Moment hierarchy for a compass-type model on the J₁–J₂–J₃ honeycomb lattice, K = (−1, −0.2, −0.2)

Spins 1/2 with Pauli matrices σ = (X, Y, Z) sit on the infinite J₁–J₂–J₃ honeycomb lattice. Its 2D cell has two sites (A1, A2), and A2(−1,0) is A2 shifted by (−1,0) cells. Each cell's twelve bonds form three symmetry classes:
class 1, K₁ = −1: x-bonds A1–A2, A1–A2(−1,0), A1–A2(0,−1) (first neighbours, making a connected net)
class 2, K₂ = −0.2: y-bonds A1–A1(1,0), A1–A1(0,1), A1–A1(1,−1), A2–A2(1,0), A2–A2(0,1), A2–A2(1,−1) (second neighbours, making separate nets)
class 3, K₃ = −0.2: z-bonds A1–A2(1,−1), A1–A2(−1,1), A1–A2(−1,−1) (third neighbours, making separate nets)
H = Σ K σᵞᵢσᵞⱼ counts each bond once. Here γ is the bond's own axis. Bound the ground-state energy per site, e.

Bounds and proved ranges are rounded outwards (lower ends down, upper ends up). Gaps and percentages come from the printed numbers.

Let k₁, k₂, k₃ be the means of ⟨σᵞσᵞ⟩ over each class. Then e = −1.5 k₁ − 0.6 k₂ − 0.3 k₃. Squares give a first bound. Products are symmetrized, so that anticommuting strings cancel, and a string outside H is bounded by ±1.
Call A1 site 0 and A2, A2(−1,0), A2(0,−1), A1(1,0), A1(−1,0), A1(0,1), A1(0,−1), A1(1,−1), A1(−1,1), A2(1,−1), A2(−1,1), A2(−1,−1) sites 1 to 12, with T₁ = X₀X₁+X₀X₂+X₀X₃, T₂ = Y₀Y₄+Y₀Y₅+Y₀Y₆+Y₀Y₇+Y₀Y₈+Y₀Y₉ and T₃ = Z₀Z₁₀+Z₀Z₁₁+Z₀Z₁₂. For V = −3.26 + T₁ + 0.21 T₂ + 0.2 T₃,
  0 ≤ V² = 10.6276 − 6.52 T₁ − 1.3692 T₂ − 1.304 T₃ + T₁² + 0.42 T₁T₂ + 0.4 T₁T₃ + 0.0441 T₂² + 0.084 T₂T₃ + 0.04 T₃².
On average T₁ = 3k₁, T₂ = 6k₂, T₃ = 3k₃, T₁² ≤ 9, T₁T₂ = 0, T₁T₃ = 0, T₂² ≤ 24 + 12k₂, T₂T₃ = 0 and T₃² ≤ 9, so −19.56 k₁ − 7.686 k₂ − 3.912 k₃ ≥ −21.046.
Multiplying by 0.07669 gives e ≥ −1.61402 + R, with the remainder R = 0.00006 k₁ − 0.01057 k₂ + 0.00002 k₃ (rounded away from zero). Since k₁ ≥ −1, k₂ ≤ 1 and k₃ ≥ −1, R ≥ −0.01065. So e ≥ −1.6247.

Any state bounds e from above. These repeat a unit along the given cell vectors, perhaps with commuting or disjoint gates on top, so that interval arithmetic can evaluate them on the infinite lattice.
optimized unit | repeated by | e ≤
two unentangled spins | (1,0) (0,1) | −1.5 + 10⁻⁶
two spins with 12 commuting gates exp(−iθSᶻSᶻ), one a bond, in local axes | (1,0) (0,1) | −1.5156
one 16-site cluster | (3,−2) (1,2) | −1.5086
one 14-site cluster joined by three 4-site gates | (2,−3) (1,2) | −1.5112

The matrix ⟨P†Q⟩ over any list of operators is positive semidefinite in every state. A ground state averaged over symmetries keeps its energy, so entries can be equated under translations and 12 point operations, and many vanish or coincide by spin symmetries and time reversal. Optimizing over the remaining entries, or moments, is a semidefinite program, whose dual certificate is verified in interval arithmetic. The list is centred on A1, with 1 included, and reach is the sum of an operator's sites' distances from the centre, in bonds. For example, with A1, A2, A1(1,0), A2(1,−1) as sites 0 to 3, the matrix's real part includes
P \ Q | X₀ | X₁ | iY₀Z₃ | iZ₀Y₂
X₀ | 1 | k₁ | −k₃ | k₂
X₁ | k₁ | 1 | 0 | 0
iY₀Z₃ | −k₃ | 0 | 1 | 0
iZ₀Y₂ | k₂ | 0 | 0 | 1

rung | operators added (how many) | moments | e ≥ | relative gap to −1.5156 | uncertified k₁, k₂, k₃ | seconds
1 | X, Y, Z to reach 1 (39); H's own bond strings to reach 1 (12) | 21 | −1.6014 | 5.7% | 0.93, 0.26, 0.19 | <0.1
2 | X, Y, Z to reach 3 (219); H's own bond strings to reach 3 (111) | 308 | −1.5942 | 5.2% | 0.93, 0.24, 0.19 | 0.6
3 | other Pauli strings on bonds to reach 2 (360) | 1348 | −1.5179 | 0.15% | 0.99, 0.04, 0.04 | 4
4 | X, Y, Z to reach 6 (759); H's own bond strings to reach 6 (357) | 2764 | −1.5177 | 0.14% | 0.99, 0.04, 0.04 | 38

Starting from rung 3's −1.5179, each group of operators is either dropped or extended by one shell, and the extensions' gains were used to choose rung 4:
operators | e ≥ if dropped | next reach (how many) | moments | e ≥ if extended
X, Y, Z | −1.5207 | 4 (363) | 1423 | −1.5178
H's own bond strings | −1.5192 | 4 (165) | 1601 | −1.5179
other Pauli strings on bonds | −1.5942 | not run | – | –
Dropping other Pauli strings on bonds costs most, 0.0763 or 3317% of that rung's gap.

Rung 4 raises the −1.6247 worked out above to −1.5177, with a separate certificate that isn't printed. So −1.5177 ≤ e ≤ −1.5156, which is 0.0156 to 0.0177 below the unentangled state's −1.5. Diagonalizing 16 sites with periods (3,−2) (1,2) gives an uncertified −1.5165. Minimizing and maximizing a mean under rung 3 and e ≤ −1.5156 bounds it too.
symmetry-averaged mean | rung 4, uncertified | best trial state | proved range
k₁ | 0.986 | 0.989 | 0.974 to 0.995
k₂ | 0.045 | 0.037 | 0.025 to 0.068
k₃ | 0.039 | 0.033 | 0.014 to 0.065

At other values of K₃, rung 3 and a state with commuting gates, its repeating unit and angles chosen afresh for each row, give these bounds, beside the rung's uncertified means:
K₃ | e ≥ | e ≤ | relative gap | k₁ | k₂ | k₃
−0.8 | −1.6212 | −1.5888 | 2.0% | 0.88 | 0.05 | 0.22
−0.6 | −1.5691 | −1.5550 | 0.91% | 0.94 | 0.05 | 0.14
−0.4 | −1.5362 | −1.5304 | 0.38% | 0.97 | 0.05 | 0.08
0 | −1.5120 | −1.5106 | 0.093% | 0.99 | 0.04 | 0.00
0.2 | −1.5179 | −1.5156 | 0.15% | 0.99 | 0.04 | −0.04
0.6 | −1.5691 | −1.5550 | 0.91% | 0.94 | 0.05 | −0.14